Two-sided Dirac bounds for a muon bound to a Gaussian Nd nucleus

In the continuum in three dimensions (ħ = c = 1, unit mass), the radial Dirac equations are G′ + κG/r = (1 + E − V)F and F′ − κF/r = (1 − E + V)G, with V = −0.438 erf(0.46r)/r. This models a fixed nucleus with Z = 60, with rounded parameters and no other forces, and mc² is taken as 105.7 MeV. Bound the lowest level above −1 for κ = −3 (3d5/2), κ = 2 (3d3/2) and κ = −4 (4f7/2). Errors are relative to the binding energy 1 − E.

Bounds are rounded outwards (lower ones down, upper ones up). Errors come from the printed numbers.

Eliminating F shows that Q = ∫[(G′ + κG/r)²/(1 + E − V) + (1 − E + V)G²] dr vanishes on an eigenfunction. Its denominator is positive for E > −1, as V ≤ 0. Completing the square with any guess y(r) for −F/G gives Q ≥ ∫(1 + y²)(L − E)G² dr, where L = V + (1 − y² + y′ − 2κy/r)/(1 + y²). So E ≥ inf L. Since Q falls as E rises, any G with Q < 0 at a trial energy under 1 puts a level below it (Talman's minimax). Averages are taken in G². From a simple start, and with coefficients from convex optimization, each step adds the term that does best and can be rounded and proved in interval arithmetic, with near ties going to the shorter formula. A few of the others, picked by rank, are compared with it, using unrounded and uncertified optima. The tables give L at a few radii, the lower bound's error, and the time to round and prove it. Errors are measured from the middle of a validated node count's interval.

Take κ = −3 (3d5/2). As V ≥ −0.438/r, E ≥ √(1 − (0.438/3)²) ≥ 0.9892845 (0.015%).
1. With y = 0.073393, y′ + 6y/r = 0.440358/r and L ≥ 0.9892845, tightest at r ≈ 8.2.
A node count gives 0.989286159 < E < 0.989286160.
step | L(8) | L(15) | L(23) | L(33) | L(50) | error | time
1 | 0.9892845 | 0.9892846 | 0.9892846 | 0.9892846 | 0.9892846 | 0.015% | 20 ms
G = r³ e^(−0.15r) has ⟨V⟩ ≈ −0.021898323 and ⟨0.15²/(1.9892894 − V)⟩ ≈ 0.011187681, whose sum is below −0.0107106, so E ≤ 0.9892894 (0.030%). G = r^2.98 e^(−0.147r) has ⟨V⟩ ≈ −0.0216044321 and ⟨(0.02/r + 0.147)²/(1.9892864 − V)⟩ ≈ 0.0108907449, whose sum is below −0.0107136, so E ≤ 0.9892864 (0.0022%). The Schrödinger equation gives about 0.9893434, rest mass included, which these bounds exclude even without the node count.

Take κ = 2 (3d3/2).
1. With y = −2.256/r + 0.065, y′ − 4y/r = 11.28/r² − 0.26/r and L ≥ 0.9887, tightest at r ≈ 19.
2. Adding r/(1 + r) removes 99% of the error. That gain would be 99% as large with 1/(2 + r). With y = −1.747/r − 0.687 + 0.7608r/(1 + r), y′ − 4y/r = 8.735/r² + 2.748/r − 0.7608(3 + 4r)/(1 + r)² and L ≥ 0.9891649, tightest at r ≈ 18.
3. Adding r/(25 + r²) removes 61% of the error. That gain would be 94% as large with r e^(−0.5r). With y = −1.82/r − 0.5827 + 0.65647r/(1 + r) − 0.02765r/(25 + r²), y′ − 4y/r = 9.1/r² + 2.3308/r − 0.65647(3 + 4r)/(1 + r)² + 0.13825(15 + r²)/(25 + r²)² and L ≥ 0.9891683, tightest at r ≈ 28.
A node count gives 0.989170491 < E < 0.989170492.
step | L(8) | L(14) | L(22) | L(33) | L(50) | error | time
1 | 0.99259 | 0.98902 | 0.98875 | 0.98918 | 0.98976 | 4.3% | 60 ms
2 | 0.9892052 | 0.9891680 | 0.9891657 | 0.9891688 | 0.9891706 | 0.052% | 0.3 s
3 | 0.9891745 | 0.9891685 | 0.9891684 | 0.9891684 | 0.9891690 | 0.020% | 0.3 s
G = r³ e^(−0.15r) has ⟨V⟩ ≈ −0.021898323 and ⟨(5/r − 0.15)²/(1.989172 − V)⟩ ≈ 0.011070228, whose sum is below −0.010828, so E ≤ 0.989172 (0.014%). G = r^2.94 e^(−0.147r) has ⟨V⟩ ≈ −0.0218981081 and ⟨(4.94/r − 0.147)²/(1.9891706 − V)⟩ ≈ 0.0110687062, whose sum is below −0.0108294, so E ≤ 0.9891706 (0.0010%).

Take κ = −4 (4f7/2). As V ≥ −0.438/r, E ≥ √(1 − (0.438/4)²) ≥ 0.9939867956 (0.000042%).
1. With y = 0.0549152 − 0.00000010216r/(5 + r), y′ + 8y/r = 0.4393216/r − 0.00000010216(45 + 8r)/(5 + r)² and L ≥ 0.9939867953, tightest at r ≈ 36.
A node count gives 0.9939867981 < E < 0.9939867982.
step | L(20) | L(27) | L(39) | L(55) | L(80) | error | time
1 | 0.9939867967 | 0.9939867956 | 0.9939867954 | 0.9939867957 | 0.9939867961 | 0.000047% | 0.1 s
G = r⁴ e^(−0.11r) has ⟨V⟩ ≈ −0.01204499771 and ⟨0.11²/(1.99398685 − V)⟩ ≈ 0.00603183947, whose sum is below −0.00601315, so E ≤ 0.99398685 (0.00086%). G = r^3.96 e^(−0.109r) has ⟨V⟩ ≈ −0.01205605803 and ⟨(0.04/r + 0.109)²/(1.99398682 − V)⟩ ≈ 0.00604287193, whose sum is below −0.00601318, so E ≤ 0.99398682 (0.00036%).

Without the node counts, the best bounds above put E(2) − E(−3) between −0.01249 and −0.01203 MeV, which fixes the sign of this spin–orbit splitting, and E(−4) − E(2) between 0.50907 and 0.50932 MeV.